A Peierls distortion of the t–J model on the chain of edge-sharing hexagons at n = 1/2

Spin-½ electrons move on an infinite one-dimensional lattice with sites A, B, C and D in each cell, and the operators c are projected so that no site is doubly occupied. Each cell's bonds, with the far end's cell offset in brackets, are of two types:
  α (legs): A–B, C–D, B–A(1), D–C(1), with t = 1, J = 1
  β (rungs): A–C, with t = 1.5, J = 2.25
Coordination numbers are 3 for A and C, and 2 for B and D.

  H = Σ_bonds [−t T_ij + J(S_i·S_j − (1/4) n_i n_j)],

with T_ij = Σ_σ (c†_iσ c_jσ + h.c.), n_i = n_i↑ + n_i↓ and S_i the spin at i. There are n = 1/2 electrons per site, or 2 per cell, and e is the ground-state energy per site. A static distortion multiplies t by 1 + u on A–B and C–D, and by 1 − u on B–A(1) and D–C(1), at an elastic cost Ku² per site, with |u| ≤ 1. For which K does the minimum of Φ = e(u) + Ku² provably lie at u ≠ 0, and where?

Bounds on e, Φ and |u| are rounded outwards (lower ones down, upper ones up), and the limits on K down. Gaps come from the printed numbers.

Lower bounds come from Anderson's argument. In a symmetry-averaged state equivalent terms have equal means, so one cell of H − μ Σ n_i has the same mean as any cluster operator h with the same total coefficient for each type of term. That mean is at least the lowest level of h over all particle numbers. The equivalent sites are A ~ C and B ~ D. At u ≠ 0 only the symmetries that keep the distortion count, so some types split. The coefficients are optimized on the sites A0 B0 A1 B1 C1, and then on A0 B0 C0 D0 A1 B1 C1 D1 A2 C2, there with T_ij and S_i·S_j allowed on further pairs, in 6 s a point. Sites are named by position, so B1 is site B of cell 1. Upper bounds are from matrix-product states of bond dimension up to 56. The gap between the two is given relative to the energy 0.8941 that the undistorted trial state gains over uncorrelated sites, filled at random. At u = 0 these have energy −0.0977.

At u = 0, with sites numbered from 1 as listed, the coefficients on five sites, at μ = −0.96, round to
  h = −1.1 T_12 − 1.91 T_23 − 0.99 T_34 − 1.5 T_35 + 1.74 S_1·S_2 + 1.89 S_2·S_3 + 0.37 S_3·S_4 + 2.25 S_3·S_5 − 0.24 n_1 n_2 − 0.57 n_2 n_3 − 0.19 n_3 n_4 − 0.5625 n_3 n_5 + 0.24 n_1 + n_3 + 0.68 n_5 + 1.79 n_2 + 0.13 n_4.
With 0, 1, 2, … electrons the lowest levels are about 0.00, −1.72, −2.554, −2.553, −2.13, −0.93. The proved minimum gives e ≥ [−2.5541 − 0.96 × 2]/4 ≥ −1.1186. A separate certificate, not shown, has less rounded coefficients, and its own minimum over all particle numbers gives −1.1183.

At u = 0.5, the coefficients on five sites, at μ = −1.02, round to
  h = −1.74 T_12 − 1.26 T_34 − T_23 − 1.5 T_35 + 2.42 S_1·S_2 − 0.42 S_3·S_4 + 2 S_2·S_3 + 2.25 S_3·S_5 − 1.18 n_1 n_2 + 0.68 n_3 n_4 − 0.5 n_2 n_3 − 0.5625 n_3 n_5 + 0.77 n_1 + 0.43 n_3 + 0.84 n_5 + 2.54 n_2 − 0.5 n_4.
The levels are about 0.00, −1.87, −2.620, −2.617, −2.27, −1.19. The proved minimum gives e ≥ [−2.6201 − 1.02 × 2]/4 ≥ −1.1651. A separate certificate with less rounded coefficients gives −1.1647.

The table's other lower bounds, including all those on 10 sites, come from separate certificates that are not shown. Unless stated otherwise, what follows uses the better lower bound in each row.
u | lower bound, 5 sites | lower bound, 10 sites | upper bound | gap
0 | −1.1183 | −1.0055 | −0.9918 | 1.5%
0.1 | −1.1189 | −1.0098 | – | –
0.2 | −1.1234 | −1.0225 | −1.0126 | 1.1%
0.3 | −1.1324 | −1.0426 | −1.0352 | 0.83%
0.4 | −1.1462 | −1.0686 | −1.0632 | 0.60%
0.5 | −1.1647 | −1.0994 | −1.0953 | 0.46%
0.6 | −1.1879 | −1.1340 | −1.1308 | 0.36%
0.8 | −1.2484 | −1.2123 | −1.2096 | 0.30%
1 | −1.3278 | −1.2993 | – | –

The lattice distorts if some trial state has Φ below the lower bound at u = 0:
  u = 0.2: (−1.0055 + 1.0126)/0.2² proves it for K < 0.177
  u = 0.3: (−1.0055 + 1.0352)/0.3² proves it for K < 0.330
  u = 0.4: (−1.0055 + 1.0632)/0.4² proves it for K < 0.360
  u = 0.5: (−1.0055 + 1.0953)/0.5² proves it for K < 0.359
  u = 0.6: (−1.0055 + 1.1308)/0.6² proves it for K < 0.348
  u = 0.8: (−1.0055 + 1.2096)/0.8² proves it for K < 0.318
So u ≠ 0 for every K < 0.360. The bound from five sites would reach K < 0.142. If the trial energy at u = 0 were exact, the limit would be 0.520.

A symmetry reverses u, and e is concave in u since H is linear in it. So between grid points e lies above the chords of the lower bounds. At K = 0.29 the best trial state has Φ ≤ −1.1308 + 0.29 × 0.6² ≤ −1.0264.
range of u | slope of the chord | Φ is at least | verdict
0 to 0.1 | −0.043 | −1.0071 | excluded
0.1 to 0.2 | −0.127 | −1.0109 | excluded
0.2 to 0.3 | −0.201 | −1.0165 | excluded
0.3 to 0.4 | −0.26 | −1.0222 | excluded
0.4 to 0.5 | −0.308 | −1.0269 | possible
0.5 to 0.6 | −0.346 | −1.0297 | possible
0.6 to 0.8 | −0.3915 | −1.0313 | possible
0.8 to 1 | −0.435 | −1.0267 | possible
Solving for the crossings, and rounding outwards, leaves 0.47 ≤ |u| ≤ 0.81.

At K = 0.2, u = 0.8 gives Φ ≤ −1.0816, which leaves 0.76 ≤ |u| ≤ 1. At K = 0.6, u = 0 gives Φ ≤ −0.9918, which leaves |u| ≤ 0.28. At K = 2, u = 0 gives Φ ≤ −0.9918, which leaves |u| ≤ 0.1.